Certified correlations of a spin-½ Heisenberg strip with four sites, one hexagon, one octagon and one pendant spin per cell

Each cell n ∈ ℤ has spins aₙ, bₙ, cₙ and dₙ of length ½ (ħ = 1), and

H = Σₙ [aₙ·bₙ + aₙ·aₙ₊₁ + bₙ·cₙ + cₙ·dₙ + cₙ·cₙ₊₁].

Bound the mean of O = aₙ·aₙ₊₁, averaged over n, in every ground state, and then other correlations.

Bounds, including those on probabilities, are rounded outwards (lower ones down, upper ones up). Widths and probabilities come from the printed bounds.

The spectrum of O runs from −0.75 to 0.25. A matrix-product state of bond dimension χ = 48 has energy at most U = −1.8807 per cell. A ground state of H is a trial state for H + tΣₙO, so if that operator's energy is at least L(t), then t⟨O⟩ ≥ L(t) − U.

For t = 2, that operator is the sum of the translates of

K = a₂·b₂ + 1.5 a₁·a₂ + 1.5 a₂·a₃ + 0.25 b₁·c₁ + 0.75 b₂·c₂ + 0.25 c₁·d₁ + 0.75 c₂·d₂ + c₁·c₂.

The lowest sectors of K begin at −2.9023 for total spin ½, −2.846 for 3/2 and −2.646 for 5/2. So ⟨O⟩ ≥ (−2.903 + 1.8807)/2 ≥ −0.512.

For t = −1, take

K = 0.5 a₁·b₁ + 0.5 a₂·b₂ + 0.7 b₁·c₁ + 0.3 b₂·c₂ + c₁·d₁ + c₁·c₂.

The sectors of K begin at −1.846 for total spin ½, −1.434 for 3/2, −0.848 for 5/2 and 1 for 7/2. So ⟨O⟩ ≤ (−1.846 + 1.8807)/(−1) ≤ −0.034.

Averaged over translations, any state's density matrix on the consecutive sites c₁, d₁, a₂, b₂, c₂, d₂, a₃, b₃, c₃, d₃, a₄ (written c₁…a₄) has equal marginals on its first and last seven spins. Minimizing the energy over all such matrices, at round values of t picked with hindsight from the optimization below, gives:

t | L(t) | ⟨O⟩
−1 | −1.735 | ≤ −0.145
−0.5 | −1.794 | ≤ −0.173
−0.2 | −1.8684 | ≤ −0.061
0.5 | −2.119 | ≥ −0.477
1 | −2.330 | ≥ −0.450
2 | −2.784 | ≥ −0.452

With t optimized for each side, and shown rounded, the interval closes as follows. Each row rests on separate certificates, which are not printed. At infinite t, H drops out, which leaves a bound on O alone, such as an end of its spectrum. Widths are fractions of the operator's spectral range.

best cluster tried of each length, by L(0) | L(0) | best t (lower, upper) | ⟨O⟩ | width | time
a₁…c₂ | −2.176 | ∞, −1.035 | −0.75 to −0.041 | 71% | 0.07 s
a₁…d₂ | −2.174 | ∞, −1.013 | −0.75 to −0.043 | 71% | 0.1 s
a₁…a₃ | −2.029 | 4.4, −0.9581 | −0.488 to −0.051 | 44% | 0.2 s
d₁…a₄ | −1.969 | 2.34, −0.738 | −0.472 to −0.131 | 34% | 0.6 s
c₁…a₄ | −1.932 | 1.27, −0.576 | −0.448 to −0.177 | 27% | 2 s

Without any U, c₁…a₄ allows −0.501 to 0.25; with U = −1.24999 (χ = 1), −0.501 to 0.240; with U = −1.673 (χ = 2), −0.500 to 0.047; with U = −1.829 (χ = 4), −0.476 to −0.101; with U = −1.859 (χ = 8), −0.462 to −0.142.

The same method bounds other means. The last two columns, from the density matrix that gives L(0) and from the trial state, are uncertified.

operator | spectral range | proved on c₁…a₄ | width | at L(0) | trial state
aₙ·bₙ | 1 | −0.648 to −0.292 | 36% | −0.491 | −0.511
aₙ·aₙ₊₁ | 1 | −0.448 to −0.177 | 27% | −0.337 | −0.287
bₙ·cₙ | 1 | −0.484 to −0.146 | 34% | −0.323 | −0.321
cₙ·dₙ | 1 | −0.656 to −0.322 | 33% | −0.510 | −0.536
cₙ·cₙ₊₁ | 1 | −0.391 to −0.122 | 27% | −0.271 | −0.226
dₙ·aₙ₊₁ | 1 | −0.007 to 0.230 | 24% | 0.149 | 0.142
aₙ·cₙ | 1 | 0.062 to 0.241 | 18% | 0.179 | 0.178
bₙ·dₙ | 1 | 0.094 to 0.249 | 16% | 0.206 | 0.210
cₙ·aₙ₊₁ | 1 | −0.271 to −0.011 | 26% | −0.144 | −0.128

These averages over n have consequences. The spins aₙ and bₙ are entangled for at least some n, as −0.292 < −0.25, the limit for separable states, and form a singlet with mean probability 54.2 to 89.8%. The spins cₙ and dₙ are entangled for at least some n, as −0.322 < −0.25, and form a singlet with mean probability 57.2 to 90.6%. The sign of ⟨dₙ·aₙ₊₁⟩ stays open.